Ground state of 12 particles with the Yukawa repulsion exp(−r)/r on a cone

12 identical classical particles lie on the cone z = 4ρ, ρ ≤ 1 (ρ is the distance from the z axis). Each of the 66 pairs adds v = exp(−r)/r, with r the straight-line distance. Enclose the lowest energy E₀ over all configurations.

Bounds, including the cost of any other n, are rounded outwards (lower ones down, upper ones up). Gaps come from the printed bounds.

The tangent in r² at r = 3.14 gives v ≥ 0.042317 − 0.002894r² (rounded outwards). All points lie in a ball of squared radius 289/64, so Σ_pairs r² ≤ 650.25, and E₀ ≥ 0.91. A regular 12-gon at ρ = 1 has the distances 0.518, 1, 1.414, 1.732, 1.932, 2. Unrounded, they give v = 1.15, 0.368, 0.172, 0.102, 0.0750, 0.0677, so E₀ ≤ 22.9.

The best of 600 numerical descents (point group Cs), with its particles grouped by place on the meridian, and with distances and energies from the unrounded positions:
particles | ρ | z | azimuths φ (°) | nearest r | Σv within
1 | 0 | 0 | – | 0.88 | 0
1 | 0.214 | 0.854 | 271 | 0.88 | 0
1 | 0.395 | 1.58 | 91 | 0.948 | 0
1 | 0.565 | 2.259 | 271 | 1.146 | 0
2 | 0.684 | 2.738 | 24 159 | 1.146 | 0.2237
6 | 1 | 4 | 0 61 121 182 242 301 | 0.98 to 1 | 3.0249
Pairs between rows add 4.6071. The total, verified and rounded up, gives E₀ ≤ 7.8557.

Let K(x, x′) = Σ_m K_m(s, s′) cos m(φ − φ′), s being the place on the meridian. If each K_m is a positive semidefinite form in a few functions of s, then Σ_ij K, with i = j included, is a sum of squares. Subtracting it and sharing the one-body terms among the pairs gives E₀ ≥ 66 min [v − 2K(x, x′) + W(x) + W(x′)] with W = −K(x, x)/11. With functions adapted to the trial configuration above, a semidefinite program picks K at sampled positions, and the minimum is then bounded rigorously on small cells that cover all positions. Its dual, the relaxed optimum, is a pair distribution that no configuration need have. The table gives its (uncertified) particle count and mean z in zones cut midway between the rows above. Gaps are relative to 12a|v′(a)| = 8.95, with a = 0.991 the median nearest distance.
functions for m = 0, 1, … | relaxed optimum | lower bound | gap | seconds
5 2 | 1.35 at ≈0, 0.24 at 1.1, 1.36 at 1.3, 1.54 at 2.42, 0.27 at 2.91, 7.24 at 3.99 | 6.02 | 21% | 4.5
6 3 2 | 1.5 at ≈0, 0.34 at 0.95, 1.32 at 1.38, 1.18 at 2.22, 1.55 at 2.81, 6.11 at 4 | 7.034 | 9.2% | 4.6
9 5 3 2 1 | 1.02 at ≈0, 1.04 at 0.87, 1.29 at 1.68, 0.18 at 2.35, 2.6 at 2.69, 5.87 at 4 | 7.7700 | 0.96% | 6.7
12 8 6 5 3 2 1 | 1 at ≈0, 1 at 0.84, 1.21 at 1.63, 0.79 at 2.28, 2.2 at 2.77, 5.8 at 4 | 7.8348 | 0.23% | 6.0
13 12 10 9 7 5 4 2 1 1 | 1 at ≈0, 1 at 0.84, 1.15 at 1.62, 0.84 at 2.28, 2.15 at 2.76, 5.86 at 4 | 7.8403 | 0.17% | 12

A harmonic costs nothing on a thin ring where its own sum vanishes. On the trial's largest row, the unrounded angles give Σ_ij cos m(φ − φ′) = 0.003, 0.002, 0.005, 0.01, 0.07, 35.74, 0.13, 0.04, 0.04 for m = 1 to 9. Of the best kernel's gap of 0.0154 (with shares from unrounded values), 28% is the trial's Σ_ij K, led by m = 0 (18%) and m = 2 (4%). Passing from sampled positions to whole cells loses 61%, and the rest is pairs above the minimum.

The number n of particles with z < 3.375 is 6 in the trial and 6.14 in the best kernel's relaxed optimum. Once n is fixed, pairs with two, one or no particles there can have separate minima. For n = 6 a new kernel gives 15 × 0.0967545 + 36 × 0.124846 + 15 × 0.1270367 ≥ 7.8513. One more kernel is made for n = 0 to 5 together and one for n = 7 to 12 together (23 s in all), and each n takes the best bound from any kernel, the earlier ones included:
n | E, at least
0 to 3 | 8.7784
4 | 8.4993
5 | 8.1499
6 | 7.8513
7 | 7.9712
8 | 8.2786
9 to 12 | 8.5832
Every ground state thus has n = 6, and any other n costs at least 0.11 more. In all, 7.8513 ≤ E₀ ≤ 7.8557, a gap of 0.049% against the tangent's 78%.